Slicing a planar region

(a) A particle is confined by hard walls to |x| < 1 and |y| < w/2, where w = 1/4 + x/16. Enclose the lowest eigenvalue E₀ of −∇².
(b) As in (a), with w = 1/2 + x/8.
(c) As in (a), with w = 1 + x/4.

Bounds are rounded outwards (lower ones down, upper ones up), and the constants 5.78 and 49/5 are rounded down. Gaps and percentages come from the rounded numbers as printed.

(a) As
  5/16 − w = 1/16 − x/16 = (1/16)(1 − x) ≥ 0
the region fits in a rectangle, and E₀ ≥ π²(1/4 + 256/25) = 1049π²/100 > 103.5. The region's area is 1/2, so by Faber–Krahn, with the unit disc's level above 5.78, E₀ ≥ 5.78π/(1/2) = 289π/25 > 36.3.

Each vertical slice costs at least π²/w², and π² > 49/5. So for any f(x) > 0, E₀ ≥ inf U with U = 49/(5w²) − f″/f.

f = e^(6x − 7x²/2) has −f″/f = −29 + 84x − 49x², and
  (4 + x)²(U − 106) = 1744/5 + 264x − 247x² − 308x³ − 49x⁴ = (1 − x)[(1 + x)[(1 + x)(259 + 49x) + 37] + 44] + 44/5 ≥ 0
so E₀ ≥ 106.

f = (1 − x²)e^(x/2) has −f″/f = −(7 + x)/(4(x − 1)), and
  (1 − x)(4 + x)²(U − 237/2) = 3204/5 − 7714x/5 + 3333x²/4 + 475x³/4 = (x − 4/5)²(891 + 475x/4) + (529/4)(x − 84/115)² ≥ 0
so E₀ ≥ 237/2 = 118.5.

The state g(x)√(2/w) cos(πy/w) has the energy ∫[g′² + π²g²/w² + (π²/12 + 1/4)g²w′²/w²] and the squared norm ∫g², if g(±1) = 0. For g = 4(1 + x)⁵(1 − x)w = 1 + 17x/4 + 6x² + 5x³/4 − 5x⁴ − 21x⁵/4 − 2x⁶ − x⁷/4,
  ∫g′² = 289/8 + 469/4 − 2205/8 − 57/2 + 2055/8 + 1887/44 + 49/104 = 21376/143
  ∫g²/w² = 32 + 832/3 + 96 − 384 + 160/3 + 832/11 + 32/13 = 65536/429
  ∫g²w′²/w² = 1/8 + 13/12 + 3/8 − 3/2 + 5/24 + 13/44 + 1/104 = 256/429
  ∫g² = 2 + 481/24 + 293/20 − 1713/56 − 19/6 + 751/88 + 53/52 + 1/120 = 187648/15015
so E₀ ≤ [21376/143 + 64/429 + π²(65536/429 + 64/1287)]/(187648/15015) < 132.7.

So 118.5 ≤ E₀ ≤ 132.7, a gap of 11% of E₀ itself. Numerically (uncertified) E₀ ≈ 131.82. On the same scale the lower bounds 103.5, 36.3, 106.0 and 118.5 miss it by 21%, 72%, 20% and 10%, and the upper by 0.67%.

(b) As
  5/8 − w = 1/8 − x/8 = (1/8)(1 − x) ≥ 0
the region fits in a rectangle, and E₀ ≥ π²(1/4 + 64/25) = 281π²/100 > 27.73. The region's area is 1, so by Faber–Krahn, with the unit disc's level above 5.78, E₀ ≥ 5.78π = 289π/50 > 18.15.

f = (1 − x)^(1/2) (1 + x) has −f″/f = −(3x − 5)/(4(1 + x)(x − 1)²), and
  (1 + x)(1 − x)²(4 + x)²(U − 32) = 676/5 − 1866x/5 + 2081x²/20 + 8049x³/20 − 224x⁴ − 32x⁵ = (x − 2/3)²[(1 + x)[(1 − x)(800/3 + 32x) + 1747/60] + 2727/425] + (21316/11475)(x + 101/146)² ≥ 0
so E₀ ≥ 32.

f = (1 − x²)e^(x/2) has −f″/f = −(7 + x)/(4(x − 1)), and
  (1 − x)(4 + x)²(U − 687/20) = 528/5 − 1672x/5 + 1221x²/5 + 173x³/5 = (x − 2/3)²(151/3 + 173x/5) + 240(x − 53/90)² ≥ 0
so E₀ ≥ 687/20 = 34.35.

For g = 2(1 + x)³(1 − x)w = 1 + 9x/4 + x²/2 − 2x³ − 3x⁴/2 − x⁵/4,
  ∫g′² = 81/8 − 52/3 + 147/20 + 102/7 + 25/72 = 4744/315
  ∫g²/w² = 8 + 32/3 − 16 + 32/7 + 8/9 = 512/63
  ∫g²w′²/w² = 1/8 + 1/6 − 1/4 + 1/14 + 1/72 = 8/63
  ∫g² = 2 + 97/24 − 47/10 + 11/28 + 13/18 + 1/88 = 8552/3465
so E₀ ≤ [4744/315 + 2/63 + π²(512/63 + 2/189)]/(8552/3465) < 38.66.

So 34.35 ≤ E₀ ≤ 38.66, a gap of 11% of E₀ itself. Numerically (uncertified) E₀ ≈ 38.312. On the same scale the lower bounds 27.73, 18.15, 32.00 and 34.35 miss it by 28%, 53%, 16% and 10%, and the upper by 0.91%.

(c) As
  5/4 − w = 1/4 − x/4 = (1/4)(1 − x) ≥ 0
the region fits in a rectangle, and E₀ ≥ π²(1/4 + 16/25) = 89π²/100 > 8.78. The region's area is 2, so by Faber–Krahn, with the unit disc's level above 5.78, E₀ ≥ 5.78π/2 = 289π/100 > 9.07.

f = (1 − x)(1 + x) has −f″/f = −2/((1 + x)(x − 1)), and
  (1 − x)(1 + x)(4 + x)²(U − 52/5) = 112/5 − 336x/5 + 6x²/5 + 416x³/5 + 52x⁴/5 = (x − 1/2)²[(1 + x)(416/5 + 52x/5) + 1] + 8(x − 2/5)² + 7/100 ≥ 0
so E₀ ≥ 52/5 = 10.4.

f = (1 − x²)e^(x/2) has −f″/f = −(7 + x)/(4(x − 1)), and
  (1 − x)(4 + x)²(U − 11) = 44/5 − 254x/5 + 323x²/4 + 45x³/4 = (x − 3/10)²(175/2 + 45x/4) + (37/40 + 11x/16) ≥ 0
so E₀ ≥ 11.

For g = (1 − x²)w = 1 + x/4 − x² − x³/4,
  ∫g′² = 1/8 + 29/12 + 9/40 = 83/30
  ∫g²/w² = 2 − 4/3 + 2/5 = 16/15
  ∫g²w′²/w² = 1/8 − 1/12 + 1/40 = 1/15
  ∫g² = 2 − 31/24 + 7/20 + 1/56 = 113/105
so E₀ ≤ [83/30 + 1/60 + π²(16/15 + 1/180)]/(113/105) < 12.42.

So 11.00 ≤ E₀ ≤ 12.42, a gap of 12% of E₀ itself. Numerically (uncertified) E₀ ≈ 12.224. On the same scale the lower bounds 8.78, 9.07, 10.40 and 11.00 miss it by 28%, 26%, 15% and 10%, and the upper by 1.6%.